OHe⁹⁺ at a bond length of 2.5, 5fσ state: a lower bound for an excited state, by cutting at its nodes

An electron moves around two fixed nuclei on the z axis: A, of charge 8, at z = −1.25, and B, of charge 2, at z = 1.25. Its distances are a from A and b from B. In atomic units, without the constant Coulomb energy between A and B,
  H = −∇²/2 + V, with V = −8/a − 2/b.
Use the prolate spheroidal coordinates λ = 2(a + b)/5 and μ = 2(a − b)/5, and let p = λ² − μ², so that λ ≥ 1, −1 ≤ μ ≤ 1 and V = 24μ/(5p) − 8λ/p. The eigenfunctions with angular momentum 0 about the axis can be taken to be a function of λ times a function of μ. E is the energy of the one with one node in λ and three nodes in μ, named here by its united-atom limit. Numerically, E ≈ −2.35880 (computed). The task is to prove E ≥ −2.37 without a basis set.

On functions of λ and μ, 3.125p(H + 2.37) acts as the sum of
  L = −(λ² − 1)∂²/∂λ² − 2λ∂/∂λ + 7.40625λ² − 25λ and
  M = −(1 − μ²)∂²/∂μ² + 2μ∂/∂μ + 15μ − 7.40625μ².
Let F be L's eigenvalue with one node, and G be M's with three nodes. If −2.37 is replaced by a higher energy, F + G falls, because p > 0, and it vanishes at E. So the claim is that F + G ≥ 0. Numerically F ≈ −10.5049 and G ≈ 10.5953, so the two lower bounds can afford to lose 0.0904 between them.

To bound an eigenvalue with n nodes, cut the range at any n points. Vanishing there is n conditions, so by the min–max principle the eigenvalue is at least the lowest of the pieces' own lowest eigenvalues, for functions that vanish at the cuts. Nothing is lost if the cuts are at the true nodes. By Barta's inequality, a piece's lowest eigenvalue is at least the infimum of w = Lφ/φ, or Mφ/φ, for any smooth φ that is positive inside it. Take φ to be exp(−S) times a factor that vanishes at the cuts, with separate coefficients in S on each piece. Each round works on one variable, and first tries moving its cuts, if any are free to move. If there are none, or that wins back too little of the loss, it adds a term instead. The terms to try are drawn at random from a short list, with some constants sized from the computed mean of λ on its outermost piece. They are judged by the total over the pieces, since moving the cuts can share out a gain. Optimized values are only computed. The losses come from the printed numbers, as does the final percentage, which is rounded up.

A hydrogen-like 5f orbital with this energy has its radial node at r ≈ 1.84. At that distance from the axis in the midplane, λ = √(1 + 0.64r²), so first cut at λ = 1.8.
On 1 ≤ λ ≤ 1.8, with φ = (1.8 − λ) exp(−αλ),
  w = −α²(λ² − 1) + (2α − 25)λ + 7.40625λ² − 2α(λ² − 1)/(1.8 − λ) + 2λ/(1.8 − λ).
The best choice is α ≈ 0.445, for which inf w ≈ −15.0.
On λ ≥ 1.8, with φ = (λ − 1.8) exp(−αλ),
  w = −α²(λ² − 1) + (2α − 25)λ + 7.40625λ² + 2α(λ² − 1)/(λ − 1.8) − 2λ/(λ − 1.8).
The best choice is α ≈ 1.67, for which inf w ≈ −4.8.

First cut μ at the nodes of the united atom's spherical harmonic, μ = −0.77, 0 and 0.77.
On −1 ≤ μ ≤ −0.77, with φ = (−0.77 − μ) exp(−αμ),
  w = −α²(1 − μ²) + (15 − 2α)μ − 7.40625μ² − 2α(1 − μ²)/(−0.77 − μ) − 2μ/(−0.77 − μ).
The best choice is α ≈ 1.89, for which inf w ≈ −9.9.
On −0.77 ≤ μ ≤ 0, with φ = −μ(0.77 + μ) exp(−αμ),
  w = −α²(1 − μ²) + (15 − 2α)μ − 7.40625μ² + (−2 + 1.54μ + 6μ²)/(μ(0.77 + μ)) − 2α(1 − μ²)(−0.77 − 2μ)/(μ(0.77 + μ)).
The best choice is α ≈ 1.29, for which inf w ≈ 3.2.
On 0 ≤ μ ≤ 0.77, with φ = μ(0.77 − μ) exp(−αμ),
  w = −α²(1 − μ²) + (15 − 2α)μ − 7.40625μ² − (−2 − 1.54μ + 6μ²)/(μ(0.77 − μ)) + 2α(1 − μ²)(0.77 − 2μ)/(μ(0.77 − μ)).
The best choice is α ≈ −0.593, for which inf w ≈ 16.2.
On 0.77 ≤ μ ≤ 1, with φ = (μ − 0.77) exp(−αμ),
  w = −α²(1 − μ²) + (15 − 2α)μ − 7.40625μ² + 2α(1 − μ²)/(μ − 0.77) + 2μ/(μ − 0.77).
The best choice is α ≈ −1.51, for which inf w ≈ 19.1.

Round 1. The bounds lose 4.5 on F and 20 on G, so work on G. The lowest piece is −1 ≤ μ ≤ −0.77. A piece's level rises as it shrinks, so adjust the cuts numerically, towards equal bounds. Rounded, the new cuts are at μ = −0.9127, −0.5158 and 0.2773, and inf w on the pieces is 10.22, 10.22, 10.23 and 10.23.

Round 2. The bounds lose 4.5 on F and 0.38 on G, so work on F. The lowest piece is 1 ≤ λ ≤ 1.8. A piece's level rises as it shrinks, so adjust the cut numerically, towards equal bounds. Rounded, the new cut is at λ = 1.44, and inf w on the pieces is −11.31 and −11.32.

Round 3. The bounds lose 0.82 on F and 0.38 on G, so work on F. An attempt to move the cut gains little. The piece whose bound is furthest below its own computed level is λ ≥ 1.44, where the best S is about 1.77λ, for which w is 4.31, −8.34, −11.30, −5.87 and 40.11 at λ = 1.5, 1.7, 2.2, 3.3 and 5.6. Try another term in S:
  term | inf w on each piece
  1/(1 + λ) | −11.07, −9.94
  ln(1 + λ) | −11.08, −10.16
  ln(λ) | −11.08, −9.93
Keep ln(λ), whose unrounded total is as high as any, so that S = αλ + β ln(λ).

Round 4. The bounds lose 0.58 on F and 0.38 on G, so work on F. The lowest piece is 1 ≤ λ ≤ 1.44. A piece's level rises as it shrinks, so adjust the cut numerically, towards equal bounds. Rounded, the new cut is at λ = 1.4116, and inf w on the pieces is −10.578 and −10.577.

Round 5. The bounds lose 0.073 on F and 0.38 on G, so work on G. An attempt to move the cuts gains little. The piece whose bound is furthest below its own computed level is −0.5158 ≤ μ ≤ 0.2773, where the best S is about 0.73μ, for which w is 52.51, 11.51, 10.29, 11.67 and 16.67 at μ = −0.48, −0.3, −0.12, 0.06 and 0.21. Try another term in S:
  term | inf w on each piece
  1/(2 + μ) | 10.44, 10.38, 11.20, 10.23
  ln(2 + μ) | 10.44, 10.39, 11.06, 10.23
  μ² | 10.45, 10.43, 10.85, 10.23
Keep 1/(2 + μ), which has the highest total, so that S = αμ + β/(2 + μ).

Round 6. The bounds lose 0.073 on F and 0.37 on G, so work on G. The lowest piece is 0.2773 ≤ μ ≤ 1. A piece's level rises as it shrinks, so adjust the cuts numerically, towards equal bounds. Rounded, the new cuts are at μ = −0.9126, −0.5159 and 0.3022, and inf w on the pieces is 10.400, 10.418, 10.407 and 10.409.

Round 7. The bounds lose 0.073 on F and 0.20 on G, so work on G. An attempt to move the cuts gains little. The piece whose bound is furthest below its own computed level is −0.5159 ≤ μ ≤ 0.3022, where the best S is about 1.418μ + 2.8/(2 + μ), for which w is 24.49, 10.60, 10.67, 11.26 and 11.62 at μ = −0.47, −0.3, −0.11, 0.07 and 0.24. Try another term in S:
  term | inf w on each piece
  μ² | 10.424, 10.523, 10.943, 10.497
  ln(2 − μ) | 10.425, 10.526, 10.912, 10.487
  ln(2 + μ) | 10.424, 10.519, 10.968, 10.496
Keep ln(2 + μ), which has the highest total, so that S = αμ + β/(2 + μ) + γ ln(2 + μ).

Round 8. The bounds lose 0.073 on F and 0.17 on G, so work on G. The lowest piece is −1 ≤ μ ≤ −0.9126. A piece's level rises as it shrinks, so adjust the cuts numerically, towards equal bounds. Rounded, the new cuts are at μ = −0.91303, −0.5177 and 0.3142, and inf w on the pieces is 10.5849, 10.5831, 10.5835 and 10.5836.

Round 9. The bounds lose 0.073 on F and 0.012 on G, so work on F. An attempt to move the cut gains little. The piece whose bound is furthest below its own computed level is λ ≥ 1.4116, where the best S is about 2.4635λ − 1.47 ln(λ), for which w is −10.302, −10.364, −10.530, −9.826 and 0.493 at λ = 1.5, 1.7, 2.1, 3.3 and 5.6. Try another term in S:
  term | inf w on each piece
  ln(3 + λ) | −10.571, −10.491
  ln(1 + λ) | −10.570, −10.444
  1/λ | −10.570, −10.446
  1/(3 + λ) | −10.571, −10.441
Keep 1/(3 + λ), which has the highest total, so that S = αλ + β ln(λ) + γ/(3 + λ).

Round 10. The bounds lose 0.066 on F and 0.012 on G, so work on F. The lowest piece is 1 ≤ λ ≤ 1.4116. A piece's level rises as it shrinks, so adjust the cut numerically, towards equal bounds. Rounded, the new cut is at λ = 1.40818, and inf w on the pieces is −10.5057 and −10.5057.

The bounds are now about −10.5057 and 10.5831, whose sum is safely positive. So it is enough to prove F ≥ −10.54 and G ≥ 10.54. On each piece, try subsets of the terms, and keep the fewest that leave room for rounding. Round their coefficients one at a time, optimizing the rest again. With these rounded coefficients, each piece's inequality is one for a polynomial on an interval, and is proved by Bernstein subdivision:
  1 ≤ λ ≤ 1.40818: φ = (1.40818 − λ) exp(−S) with S = 2.19λ − 1.1 ln(λ) gives w ≥ −10.54
  λ ≥ 1.40818: φ = (λ − 1.40818) exp(−S) with S = 2.6λ − 0.7 ln(λ) + 13/(3 + λ) gives w ≥ −10.54
  −1 ≤ μ ≤ −0.91303: φ = (−0.91303 − μ) exp(−S) with S = 9.99μ − 5 ln(2 + μ) gives w ≥ 10.54
  −0.91303 ≤ μ ≤ −0.5177: φ = (0.91303 + μ)(−0.5177 − μ) exp(−S) with S = 5.8μ − 3.2/(2 + μ) − 6 ln(2 + μ) gives w ≥ 10.54
  −0.5177 ≤ μ ≤ 0.3142: φ = (0.3142 − μ)(0.5177 + μ) exp(−S) with S = −2.81μ + 19.8/(2 + μ) + 17 ln(2 + μ) gives w ≥ 10.54
  0.3142 ≤ μ ≤ 1: φ = (μ − 0.3142) exp(−S) with S = −5.25μ + 43/(2 + μ) + 30 ln(2 + μ) gives w ≥ 10.54
Hence F + G ≥ 0, and E ≥ −2.37, which is within 0.48% of the computed E.